Quantum bond vibrations in a C₃₀H₁₈ skeleton with seven six-membered rings

In a Su–Schrieffer–Heeger model without Coulomb terms, 30 π electrons in all, each of spin ½, move on 30 carbon atoms, bonded along 1–2–3–4–5–6–7–8–9–10–11–12–13–8, 1–30–5, 4–9, 11–17–16–15–14–12, 15–21–20–19–18–16, 19–25–24–23–22–20, 23–29–28–27–26–24. The one-electron matrix h has −t on each of the 36 bonds, and each t is the coordinate of its own untruncated oscillator, with the potential (t − 1)²/κ and the quantum ω. In units of an unstrained bond's hopping, κ = 0.8 and ω = 0.2. Enclose the ground energy E, counted from the free oscillators' zero-point energy.

Bounds are rounded outwards (lower ones down, upper ones up), and both terms of a bond's energy are rounded so as to lower it. The tables' gaps come from the printed numbers.

At t = 1, det(x + h) = x³⁰ − 36x²⁸ + 576x²⁶ − 5421x²⁴ + 33484x²² − 143418x²⁰ + 438749x¹⁸ − 972563x¹⁶ + 1567117x¹⁴ − 1822922x¹² + 1503327x¹⁰ − 850385x⁸ + 311808x⁶ − 66975x⁴ + 6826x² − 169. The occupied Hückel levels are −2.532, −2.424, −2.230, −1.976, −1.711, −1.528, −1.464, −1.362, −1.267, −1.125, −1.053, −0.883, −0.717, −0.520, −0.187, which before rounding give −41.954. A Lewis structure that doubles 1–30, 2–3, 4–5, 6–7, 8–13, 9–10, 11–17, 12–14, 15–21, 16–18, 19–25, 20–22, 23–29, 24–26, 27–28, at t = 1.8, gives E ≤ −15·2.8 = −42.

At any geometry the electrons' energy is at least −tr|X|, with X = h − μ, and tr|X| ≤ tr(A + XA⁻¹X)/2 for every matrix A > 0. That is quadratic in the t's, so H lies above a set of softened harmonic oscillators. For μ = 0 and a diagonal A, each atom adds −A/2. A bond gains −ct², with c the mean of 1/A on its two atoms, and its ground energy is −c/(1 − κc) + (ω/2)(√(1 − κc) − 1).
A = 2.4, as in McClelland's bound, gives E ≥ −30·1.2 − 36(0.625 + 0.0184) = −59.1624. Better, take A = 2.2 on the 18 atoms with two bonds and 2.6 on the twelve atoms with three bonds:
seven bonds of type 2–2: c = 5/11, 1 − κc = 7/11, energy −0.7143 − 0.0203
22 bonds of type 2–3: c = 60/143, 1 − κc = 95/143, energy −0.6316 − 0.0185
seven bonds of type 3–3: c = 5/13, 1 − κc = 9/13, energy −0.5556 − 0.0168
So E ≥ −(18·2.2 + 12·2.6)/2 − 7·0.7346 − 22·0.6501 − 7·0.5724 = −58.8512.

From above, relaxing the bonds to t = 1 + κp, with p the bond order, moves the levels to −3.66, −3.51, −3.25, −2.90, −2.52, −2.29, −2.19, −2.02, −1.87, −1.67, −1.49, −1.33, −1.14, −0.86, −0.36, at an elastic cost of 10.118. From the unrounded levels, that determinant gives E ≤ −52.001, and mixing in states with one phonon and one electron–hole pair gives E ≤ −52.238 (70 ms). The unrounded levels' HOMO–LUMO gap goes from 0.374 to 0.720. The tables give upper minus lower bound relative to the upper bound's gain over Hückel, here 10.284. The choice A = |X|, with μ at the Fermi level, makes the inequality exact at one geometry. At the relaxed one its diagonal is 2.03, 2.02, 1.99, 2.26, 2.30, 1.96, 1.97, 2.29, 2.26, 1.86, 2.31, 2.32, 1.85, 1.81, 2.32, 2.32, 1.81, 1.81, 2.32, 2.32, 1.80, 1.83, 2.31, 2.31, 1.83, 1.96, 2.01, 2.01, 1.96, 1.98. The first two rows are worked above, and each later bound is a separate certificate with a full matrix A.
A | E ≥ | gap
a number | −59.1624 | 67%
by number of bonds | −58.8512 | 64%
|X| with every t ≈ 1.47 | no bound: the oscillators are unstable | undefined
|X| at the relaxed geometry | −53.200 | 9.4%
optimized (20 ms) | −53.107 | 8.5%

At the relaxed geometry the comparison potential touches the true one and is convex, so for classical nuclei that geometry is the global minimum (to 10⁻⁶ in energy). The optimized A leaves frequencies of 0.52 to 0.83 times ω. Against the determinant it loses 1.106, 5.6% of that in the potential's minimum and 94.4% in zero-point energy, while the phonon admixture gains 0.237. Uncertified:
bonds | Hückel p | relaxed t | mean t in the lower bound
1–2 | 0.63 | 1.50 | 1.49
1–30 | 0.70 | 1.56 | 1.56
2–3 | 0.69 | 1.56 | 1.55
3–4 | 0.60 | 1.48 | 1.47
4–5 | 0.55 | 1.47 | 1.45
4–9 | 0.44 | 1.31 | 1.33
5–6 | 0.49 | 1.34 | 1.35
5–30 | 0.58 | 1.48 | 1.46
6–7 | 0.79 | 1.67 | 1.64
7–8 | 0.49 | 1.34 | 1.36
8–9 | 0.48 | 1.36 | 1.38
8–13 | 0.64 | 1.56 | 1.52
9–10 | 0.66 | 1.57 | 1.53
10–11 | 0.56 | 1.41 | 1.43
11–12 | 0.45 | 1.36 | 1.35
11–17 | 0.61 | 1.52 | 1.48
12–13 | 0.56 | 1.42 | 1.44
12–14 | 0.61 | 1.51 | 1.48
14–15 | 0.59 | 1.46 | 1.46
15–16 | 0.45 | 1.35 | 1.34
15–21, 16–18 | 0.59 | 1.48 | 1.47
16–17 | 0.58 | 1.46 | 1.46
18–19, 20–21 | 0.60 | 1.49 | 1.47
19–20 | 0.45 | 1.35 | 1.35
19–25, 20–22 | 0.58 | 1.44 | 1.46
22–23, 24–25 | 0.62 | 1.53 | 1.49
23–24 | 0.47 | 1.37 | 1.37
23–29, 24–26 | 0.53 | 1.38 | 1.40
26–27, 28–29 | 0.74 | 1.64 | 1.60
27–28 | 0.58 | 1.40 | 1.43

one change | range of relaxed t | E ≥, relaxed A | E ≥, optimized A | E ≤ | gap
ω = 0.03 | as above | −52.181 | −52.178 | −52.040 | 1.4%
ω = 0.3 | as above | −53.798 | −53.619 | −52.337 | 12%
ω = 0.5 | as above | −54.996 | −54.595 | −52.512 | 20%
ω = 1 | as above | −57.991 | −56.854 | −52.856 | 37%
κ = 0.1 | 1.04 to 1.08 | −43.388 | −43.385 | −43.245 | 11%
κ = 0.2 | 1.09 to 1.16 | −44.811 | −44.799 | −44.534 | 10%
κ = 0.3 | 1.13 to 1.24 | −46.225 | −46.202 | −45.820 | 9.9%
κ = 1.2 | 1.43 to 2.04 | unstable | −58.566 | −57.384 | 7.7%
κ = 1.5 | 1.50 to 2.33 | unstable | −62.648 | −61.265 | 7.2%